Two-electron density-matrix bounds for H₂SiCHCHSiH₂, (10e, 10o)

The model geometry is planar C2h, with these bond lengths in Å: Si1–C1, Si2–C2 1.77; C1–C2 1.42; Si1–H1, Si2–H6 1.45; Si1–H2, Si2–H5 1.45; C1–H3, C2–H4 1.08. Angles: C2–C1–Si1 126°, H3–C1–Si1 118°, H1–Si1–C1 122°, H2–Si1–C1 124°. Dihedrals: Si2–C2–C1–Si1 180°, C2–C1–Si1–H1 180°. H is the Coulomb Hamiltonian of 10 electrons in the 10 natural orbitals of a ¹Ag CASSCF/cc-pVDZ solution, with 18 inner orbitals (8 ag, 1 bg, 1 au, 8 bu) kept full. This finite model is defined by its integrals in double precision, and its lower bounds say nothing about the continuum.

Orbitals (C2h labels; main atomic weights):
1 (ag): σ(C1–C2); C 2p 44%, C 2s 35%
2 (bu): σ(C–H); C 2p 45%, H3/H4 1s 38%
3 (ag): σ(C–C, C–H); C 2p 68%, H3/H4 1s 32%
4 (au): π(Si–C, C–C); C 2p 78%, Si 3p 22%
5 (bg): π(Si–C); Si 3p 74%, C 2p 25%
6 (au): π*(Si–C); Si 3p 79%, C 2p 21%
7 (bg): π*(Si–C, C–C); C 2p 75%, Si 3p 25%
8 (bu): σ*(C–C, C–H); C 2s 45%, H3/H4 1s 29%
9 (ag): σ*(C–H); H3/H4 1s 48%, C 2p 33%
10 (bu): σ*(C–C, C–H); C 2p 62%, H3/H4 1s 29%

The determinant Φ with occupations |2222200000⟩ lies at −656.9613 hartree. E is H's lowest singlet eigenvalue, in millihartree (mEh) from there, and −E will be called the correlation energy. How closely does each positivity condition bound E, and what does it forbid?

Energy bounds are rounded outwards (lower ones down, upper ones up). The gaps and percentages that follow come from the printed numbers, and are rounded down where marked ≥.

⟨H⟩ is linear in the one- and two-electron density matrices (the moments), so its minimum under conditions that every state obeys is a lower bound, here certified in interval arithmetic. The minimizing moments are called the optimum. With annihilators a, occupations n = a†a and their total N, ⟨B†B⟩ ≥ 0 for any linear combination B of monomials aa (D), a†a† (Q) or a†a (G). For aaa (T1) or a†aa (T2), the three-electron terms cancel in ⟨B†B + BB†⟩ ≥ 0. The moments are spin-invariant, and obey the sum rules ⟨X(N − 10)⟩ = ⟨XS_z⟩ = 0 for X = 1 or a†a. So the 10 electrons form 15 singlet and 30 triplet pairs, as do the 10 holes. The 719 distinct moments fill blocks of these sizes.
operators | Ag | Bg | Au | Bu
D, Q, spin 0 | 18 | 12 | 12 | 13
D, Q, spin 1 | 8 | 12 | 12 | 13
G, spin 0 | 26 | 24 | 24 | 26
G, spin 1 | 26 | 24 | 24 | 26
T1, spin 1/2 | 83 | 82 | 82 | 83
T1, spin 3/2 | 28 | 32 | 32 | 28
T2, spin 1/2 | 252 | 248 | 248 | 252
T2, spin 3/2 | 111 | 114 | 114 | 111

H couples Φ by V = 67 mEh to a function with occupations |2222020000⟩ that lies Δ = 230 above it, so those two alone reach about Δ/2 − √(V² + Δ²/4) = −18. Full CI (4,936 ¹Ag functions) gives a state Ψ with the leading weights |2222200000⟩ 0.835, |2222020000⟩ 0.081, |2221111000⟩ 0.034, |2220202000⟩ 0.0091, |2112200011⟩ 0.0029, |1221201100⟩ 0.0027 and occupations 1.983, 1.980, 1.978, 1.928, 1.787, 0.213, 0.073, 0.022, 0.019, 0.017. Ψ proves E ≤ −120.860 and is numerically exact, so a lower bound's gap to that is its own slack. Among cheaper upper bounds, CISD (98 functions) gives −108.7, CISDT (522 functions) gives −109.5 and CISDTQ (1,694 functions) gives −120.41.

In the ladder, Pauli caps each spin orbital at one electron. An eigenvalue is the least value of a condition's mean square over B with coefficients of norm 1, and the last column has those below −10⁻⁵ of the next two conditions, at each optimum.
conditions | E ≥ | gap | gap over −E | seconds | eigenvalues
D | −7649 | 7528.14 | 6229% | 0.2 | Q −4.0, G −20
D+Pauli | −4506 | 4385.14 | 3628% | 0.3 | Q −1.0, G −6.9
DQ | −1949 | 1828.14 | 1513% | 0.3 | G −4.0, T1 −0.50
DG | −145.8 | 24.94 | 21% | 0.4 | Q −0.048, T1 −0.048
DQG | −141.0 | 20.14 | 17% | 0.4 | T1 −0.010, T2 −0.015
DQG+T1 | −127.64 | 6.78 | 5.6% | 1.1 | T2 −0.0039
DQG+T2 | −121.527 | 0.667 | 0.55% | 6.8 | T1 −0.00003
DQG+T1+T2 | −121.526 | 0.666 | 0.55% | 7.7 | –

D alone lets orbital 2 [σ(C–H)] hold 4.85 electrons, and Pauli closes 42% of the D gap.

The D+Pauli optimum violates Q, for example on orbital 3 [σ(C–C, C–H)]. For B = a†₃↑a†₃↓, B†B = (1−n₃↑)(1−n₃↓) = 1 − n₃↑ − n₃↓ + n₃↑n₃↓ has the mean 0.004 in Ψ, but −0.973 in that optimum. In all, Q closes 58% of the D+Pauli gap. Imposing this inequality alone gives E ≥ −4482, or 0.9% of the gain from Q.

The DQ optimum violates G, for example on orbitals 5 [π(Si–C)] and 10 [σ*(C–C, C–H)]. For B = a†₅↑a₁₀↑, B†B = (1−n₅↑)n₁₀↑ = n₁₀↑ − n₅↑n₁₀↑ has the mean 0.001 in Ψ, but −0.897 in that optimum. In all, G closes 99% of the DQ gap. Imposing this inequality alone gains next to nothing. All of G on these 2 orbitals gains next to nothing.

The DG optimum violates Q, for example on orbitals 1 [σ(C1–C2)], 5 [π(Si–C)] and 6 [π*(Si–C)]. Take B₁ = a†₆↑a†₆↓, B₂ = a†₅↑a†₅↓ and B₃ = a†₁↑a†₁↓.
rounded mean of | Ψ | DG
B₁†B₁ = (1−n₆↑)(1−n₆↓) = 1 − n₆↑ − n₆↓ + n₆↑n₆↓ | 0.874 | 0.870
B₂†B₂ = (1−n₅↑)(1−n₅↓) = 1 − n₅↑ − n₅↓ + n₅↑n₅↓ | 0.088 | 0.092
B₃†B₃ = (1−n₁↑)(1−n₁↓) = 1 − n₁↑ − n₁↓ + n₁↑n₁↓ | 0.003 | 0.002
B₁†B₂ = a₆↓a₆↑a†₅↑a†₅↓ = a†₅↑a†₅↓a₆↓a₆↑ | −0.273 | −0.273
B₁†B₃ = a₆↓a₆↑a†₁↑a†₁↓ = a†₁↑a†₁↓a₆↓a₆↑ | −0.008 | −0.062
B₂†B₃ = a₅↓a₅↑a†₁↑a†₁↓ = a†₁↑a†₁↓a₅↓a₅↑ | 0.003 | 0.001
For B = B₁ + 2B₂ + 2B₃, the last column gives ⟨B†B⟩ = 0.870 + 4×0.092 + 4×0.002 − 4×0.273 − 4×0.062 + 8×0.001 = −0.086, against 0.138 in Ψ. In all, Q closes 19% of the DG gap. Imposing this 3×3 block alone gains next to nothing. All of Q on these 3 orbitals gains next to nothing.

The DQG optimum violates T1, for example on orbitals 4 [π(Si–C, C–C)], 5 [π(Si–C)], 6 [π*(Si–C)] and 7 [π*(Si–C, C–C)]. Take B₁ = a₆↑a₅↑a₄↓ and B₂ = a₇↑a₄↓a₄↑ (braces are anticommutators).
rounded mean of | Ψ | DQG
{B₁†, B₁} = n₄↓n₅↑n₆↑ + (1−n₄↓)(1−n₅↑)(1−n₆↑) = 1 − n₄↓ − n₅↑ − n₆↑ + n₄↓n₅↑ + n₄↓n₆↑ + n₅↑n₆↑ | 0.025 | 0.026
{B₂†, B₂} = n₄↑n₄↓n₇↑ + (1−n₄↑)(1−n₄↓)(1−n₇↑) | 0.005 | 0.003
{B₁†, B₂} = −[n₄↓ + (1−n₄↓)]a†₅↑a†₆↑a₇↑a₄↑ = −a†₅↑a†₆↑a₇↑a₄↑ | −0.010 | −0.014
In the last column the cross term's size exceeds the Cauchy–Schwarz limit √(0.026×0.003) = 0.009. For B = B₁ + 2B₂, ⟨B†B + BB†⟩ = 0.026 + 4×0.003 − 4×0.014 = −0.018, against 0.005 in Ψ. In all, T1 closes 66% of the DQG gap. Imposing this 2×2 block alone gives E ≥ −140.86, or 1.0% of the gain from T1. All of T1 on these 4 orbitals gives E ≥ −139.66, or 10% of that gain.

The DQG optimum violates T2, for example on orbitals 4 [π(Si–C, C–C)], 6 [π*(Si–C)] and 7 [π*(Si–C, C–C)]. Take B₁ = a†₇↓a₆↑a₄↑ and B₂ = a†₆↓a₇↑a₄↑.
rounded mean of | Ψ | DQG
{B₁†, B₁} = n₄↑n₆↑(1−n₇↓) + (1−n₄↑)(1−n₆↑)n₇↓ = n₇↓ + n₄↑n₆↑ − n₄↑n₇↓ − n₆↑n₇↓ | 0.094 | 0.091
{B₂†, B₂} = n₄↑(1−n₆↓)n₇↑ + (1−n₄↑)n₆↓(1−n₇↑) | 0.006 | 0.002
{B₁†, B₂} = −[n₄↑ + (1−n₄↑)]a†₆↑a†₆↓a₇↓a₇↑ = −a†₆↑a†₆↓a₇↓a₇↑ | −0.016 | −0.024
In the last column the cross term's size exceeds the Cauchy–Schwarz limit √(0.091×0.002) = 0.013. For B = B₁ + 3B₂, ⟨B†B + BB†⟩ = 0.091 + 9×0.002 − 6×0.024 = −0.035, against 0.052 in Ψ. In all, T2 closes 97% of the DQG gap. Imposing this 2×2 block alone gains next to nothing. All of T2 on these 3 orbitals gives E ≥ −140.80, or 1.0% of the gain from T2.

T2 closes 90% of the DQG+T1 gap. Its eigenvalue −0.0039 at that optimum belongs to B = 0.34 a†₆↓a₇↓a₅↑ − 0.32 n₇↑a₄↑ − 0.29 n₇↓a₄↑ + 0.27 n₅↓a₄↑ + 0.20 a†₄↓a₅↓a₅↑ + …

The optima's moments, here and above, are uncertified. In this selection, n with no arrow counts both spins, and S is an orbital's spin.
rounded mean of | Ψ | DQG+T1+T2 | DQG+T1 | DQG | DQ
n₁ | 1.983 | 1.982 | 1.981 | 1.976 | 1.000
n₂ | 1.980 | 1.980 | 1.978 | 1.976 | 1.000
n₃ | 1.978 | 1.977 | 1.971 | 1.976 | 1.000
n₄ | 1.928 | 1.927 | 1.926 | 1.920 | 1.000
n₅ | 1.787 | 1.785 | 1.783 | 1.770 | 1.000
n₆ | 0.213 | 0.216 | 0.224 | 0.230 | 1.000
n₇ | 0.073 | 0.074 | 0.075 | 0.081 | 1.000
n₈ | 0.022 | 0.022 | 0.024 | 0.025 | 1.000
n₉ | 0.019 | 0.020 | 0.020 | 0.023 | 1.000
n₁₀ | 0.017 | 0.018 | 0.019 | 0.023 | 1.000
a†₆↑a†₆↓a₅↓a₅↑ | −0.273 | −0.274 | −0.275 | −0.278 | 0.002
a†₇↑a†₇↓a₄↓a₄↑ | −0.103 | −0.102 | −0.101 | −0.109 | −0.311
a†₁₀↑a†₁₀↓a₃↓a₃↑ | −0.044 | −0.045 | −0.055 | −0.057 | 0.022
S₆·S₇ | −0.020 | −0.019 | −0.018 | −0.021 | 0.375
S₄·S₅ | −0.019 | −0.019 | −0.018 | −0.020 | 0.142

So −121.526 ≤ E ≤ −120.860. CISD provably holds at least 108.7/141.0 ≥ 77.0% of the correlation energy by DQG, and 108.7/121.526 ≥ 89.4% by DQG+T1+T2.